Free energy of a spin-1/2 Heisenberg cluster on a prism over a 5-gon

Quantum spins a, b, c, d, e, f, g, h, i, j of size 1/2 have H = ΣJ S·S′ = a·b + a·f + b·c + b·g + c·d + c·h + d·e + d·i + e·j + f·g + g·h + h·i + i·j − 2 (a·e + f·j). With ħ and Boltzmann's constant 1, bound F = −T ln Z at T = 1.

Bounds are rounded outwards (lower ones down, upper ones up), and the gaps between them come from the printed numbers.

There are 2¹⁰ = 1024 states. With X = S(S + 1) = 3/4, the means mₙ of Hⁿ over them are m₁ = 0, m₂ = ΣJ²XX′/3 = (13×(3/4)² + 2×4×(3/4)²)/3 = 63/16 and, with no triangles, m₃ = −ΣJ³XX′/6 = −(13×(3/4)² − 2×8×(3/4)²)/6 = 9/32. Exact integer traces give the next ones as 10917/256, 1065/256, 2859507/4096, −443037/8192.

Adding angular momenta, b·(a + c + g) ≥ −5/4, −2 a·e ≥ −1/2, f·(a + g) ≥ −1, d·(c + e + i) ≥ −5/4, h·(c + g + i) ≥ −5/4, j·(e + i) ≥ −1 and −2 f·j ≥ −1/2, so H ≥ −27/4. Likewise b·(a + c + g) ≤ 3/4, −2 a·e ≤ 3/2, f·(a + g) ≤ 1/2, d·(c + e + i) ≤ 3/4, h·(c + g + i) ≤ 3/4, j·(e + i) ≤ 1/2 and −2 f·j ≤ 3/2, so H ≤ 25/4.

Z/1024 is the mean over the spectrum of φ(x) = exp(−x), whose derivatives alternate in sign. A Gauss, Radau or Lobatto rule replaces the spectrum by a few weighted nodes with the same first K moments. It fixes none, one or both of those two ends as nodes, and the others are the roots of an orthogonal polynomial. By Hermite's remainder it overestimates Z if it has a node at −27/4, and otherwise underestimates it.
K = 2: Radau gives (7/88) φ(−27/4) + (81/88) φ(7/12) ≈ 67.94 + 0.51, so F ≥ −11.158.
   Radau gives (625/688) φ(−63/100) + (63/688) φ(25/4) ≈ 1.706 + 0.0002, so F ≤ −7.465.
K = 3: Lobatto gives 0.04104 φ(−27/4) + 0.9061 φ(−1/17) + (393/7436) φ(25/4) ≈ 35.05 + 0.96 + 0.0001, so F ≥ −10.516.
   Gauss, from the roots of 112x² − 8x − 441, gives 0.5090 φ((1 − 4√193)/28) + 0.4910 φ((1 + 4√193)/28) ≈ 3.574 + 0.065, so F ≤ −8.223.
K = 4: Radau, from the roots of 2096x² − 2464x − 6903, gives (75/5846) φ(−27/4) + 0.6230 φ(−1.320) + 0.3642 φ(2.495) ≈ 10.96 + 2.33 + 0.03, so F ≥ −9.521.
   Radau, from the roots of 15536x² + 18176x − 49023, gives 0.36763 φ(−2.4552) + 0.6143 φ(1.285) + 0.01810 φ(25/4) ≈ 4.282 + 0.170 + 3×10⁻⁵, so F ≤ −8.424.
K = 5: Lobatto, from the roots of 714864x² + 36920x − 2302739, gives 0.007313 φ(−27/4) + 0.48958 φ(−1.8208) + 0.4918 φ(1.769) + 0.01131 φ(25/4) ≈ 6.246 + 3.024 + 0.084 + 2×10⁻⁵, so F ≥ −9.168.
   Gauss, from the roots of 32400x³ − 8x² − 350903x − 9081, gives 0.17997 φ(−3.2778) + 0.6365 φ(−0.02588) + 0.1835 φ(3.304) ≈ 4.772 + 0.653 + 0.007, so F ≤ −8.623.
K = 6: Radau, from the roots of x³ − 1.56245x² − 8.99385x + 4.86472, gives 0.0032130 φ(−27/4) + 0.284961 φ(−2.60568) + 0.58446 φ(0.5104) + 0.12737 φ(3.658) ≈ 2.744 + 3.858 + 0.351 + 0.003, so F ≥ −8.872.
   Radau, from the roots of x³ + 1.714x² − 8.825x − 5.690, gives 0.11683 φ(−3.6884) + 0.5867 φ(−0.5994) + 0.2911 φ(2.574) + 0.005358 φ(25/4) ≈ 4.671 + 1.068 + 0.022 + 1×10⁻⁵, so F ≤ −8.682.

Twenty traces took 0.7 s. Gaps are relative to −T ln 1024 − F, which is 1.82 at the last row's midpoint, and some odd K are skipped.
K | F ≥ | F ≤ | gap
6 | −8.872 | −8.682 | 10%
7 | −8.801 | −8.728 | 4.0%
8 | −8.761 | −8.739 | 1.2%
9 | −8.7536 | −8.7468 | 0.37%
10 | −8.7498 | −8.7481 | 0.093%
12 | −8.748919 | −8.748833 | 0.0047%
14 | −8.7488717 | −8.7488686 | 0.00017%
15 | −8.74887049 | −8.74886988 | 3.4×10⁻⁵%
For the lower bound at K = 6, the bond-by-bond floor −43/4 gives −9.487, and the floor −6.13 from a certified diagonalization gives −8.829.

The susceptibility has χT = tr M²e^(−H/T)/Z, with M = ΣSᶻ. The same rules bound that trace, on the spectrum weighted by M², and it is divided by the opposite bound on Z. The mean of M² over all states is ΣX/3 = 5/2, that of M²H is (2/9)ΣJXX′ = 9/8, and higher powers of H give 285/32, 1473/128, 45709/512, 365809/2048. With K = 12:
T | F ≥ | F ≤ | χT ≥ | χT ≤
4 | −28.213 | −28.212 | 2.196 | 2.197
2 | −14.820 | −14.819 | 1.874 | 1.875
1 | −8.749 | −8.748 | 1.290 | 1.291
1/2 | −6.64 | −6.61 | 0.54 | 0.61
1/4 | −6.43 | −6.09 | 0.03 | 1.36